Quantum free energy of three oscillators with biquadratic couplings at T = 1

With ħ and Boltzmann's constant 1, H = (p_x² + p_y² + p_z²)/2 + V on the whole of space, and V = (1/2)x² + (1/2)y² + 2z² + (1/8)x²y² + (1/8)y²z² + (1/8)x²z². Bound F = −T ln Z, where Z = tr e^(−H/T).

Bounds are rounded outwards (lower ones down, upper ones up), and the gaps between them come from the printed numbers.

Take a Gaussian state centred at 0 with covariances [5/6, 0, 0; 0, 5/6, 0; 0, 0, 1/3] in position and [7/6, 0, 0; 0, 7/6, 0; 0, 0, 4/3] in momentum. By Wick, ⟨x²y²⟩ = 25/36, ⟨x²z²⟩ = 5/18, ⟨y²z²⟩ = 5/18, ⟨x²⟩ = 5/6, ⟨y²⟩ = 5/6 and ⟨z²⟩ = 1/3, so ⟨H⟩ = 11/6 + 25/288 + 5/144 + 5/144 + 5/12 + 5/12 + 2/3 = 335/96. The covariances' product has eigenvalues (n + ½)² = 4/9, 35/36, 35/36, and those Bose occupations give the entropy S = Σ[(n + 1)ln(n + 1) − n ln n] ≈ 2.3570. Any state has ⟨H⟩ − TS ≥ F (Gibbs–Bogoliubov), so F ≤ 1.1326.

Oscillator states |n,m,l⟩ of frequencies 6/5, 6/5 and 11/5 have ⟨H⟩ ≈ 0.0868056nm + 0.0473485nl + 0.0473485ml + 1.08374n + 1.08374m + 2.05644l + 2.06659, whose lowest values are 2.067, 3.150, 3.150, 4.123, 4.234, 4.234, 4.321. By Peierls's inequality their Boltzmann factors sum to at most Z, so all those with n, m, l ≤ 9 together give F ≤ 1.1297.

From below, V = (1/2)x² + (1/2)y² + 2z² + P with P = (1/8)(xy)² + (1/8)(yz)² + (1/8)(xz)² ≥ 0. Dropping P lowers every level, and leaves a harmonic well with floor 0 and ω² = 1, 1, 4. The floor plus Σ T ln(2 sinh(ω/2T)), about 0.0413 + 0.0413 + 0.8546, gives F ≥ 0.9372.

Now keep P, and let Π project on the harmonic well's states of few quanta. The levels of ΠHΠ bound F from above. Replacing P by the smaller PΠ(ΠPΠ)⁻¹ΠP (Bazley–Fox) bounds it from below, and changes only finitely many harmonic levels, so the rest sum exactly. Gaps are relative to the estimated mean energy above V's minimum, Δ ≈ 3.41.
quanta | states | F ≥ | F ≤ | gap/Δ | time
1 | 4 | 1.011 | 1.477 | 14% | <0.01 s
2 | 10 | 1.054 | 1.265 | 6.2% | 0.01 s
3 | 20 | 1.082 | 1.181 | 2.9% | 0.02 s
4 | 35 | 1.098 | 1.146 | 1.4% | 0.03 s
6 | 84 | 1.111 | 1.122 | 0.32% | 0.08 s
8 | 165 | 1.1145 | 1.1168 | 0.067% | 0.3 s
11 | 364 | 1.11539 | 1.11561 | 0.0065% | 1 s
14 | 680 | 1.115473 | 1.115495 | 0.00065% | 4 s
With 10 states the first levels lie in [2.0573, 2.0582], [3.13, 3.16], [3.13, 3.16], [4.11, 4.13], [4.16, 4.19], [4.24, 4.32], [4.29, 4.38].

These are the bounds on F over a range of temperatures, with each simple method's parameters chosen anew.
T | harmonic: F ≥ | 680 states | Gaussian: F ≤ | Peierls: F ≤
2 | −2.649 | [−2.155, −2.139] | −2.081 | −2.092
1 | 0.937 | [1.115, 1.116] | 1.133 | 1.130
1/2 | 1.845 | [1.928, 1.929] | 1.935 | 1.934
1/4 | 1.990 | [2.050, 2.051] | 2.056 | 2.054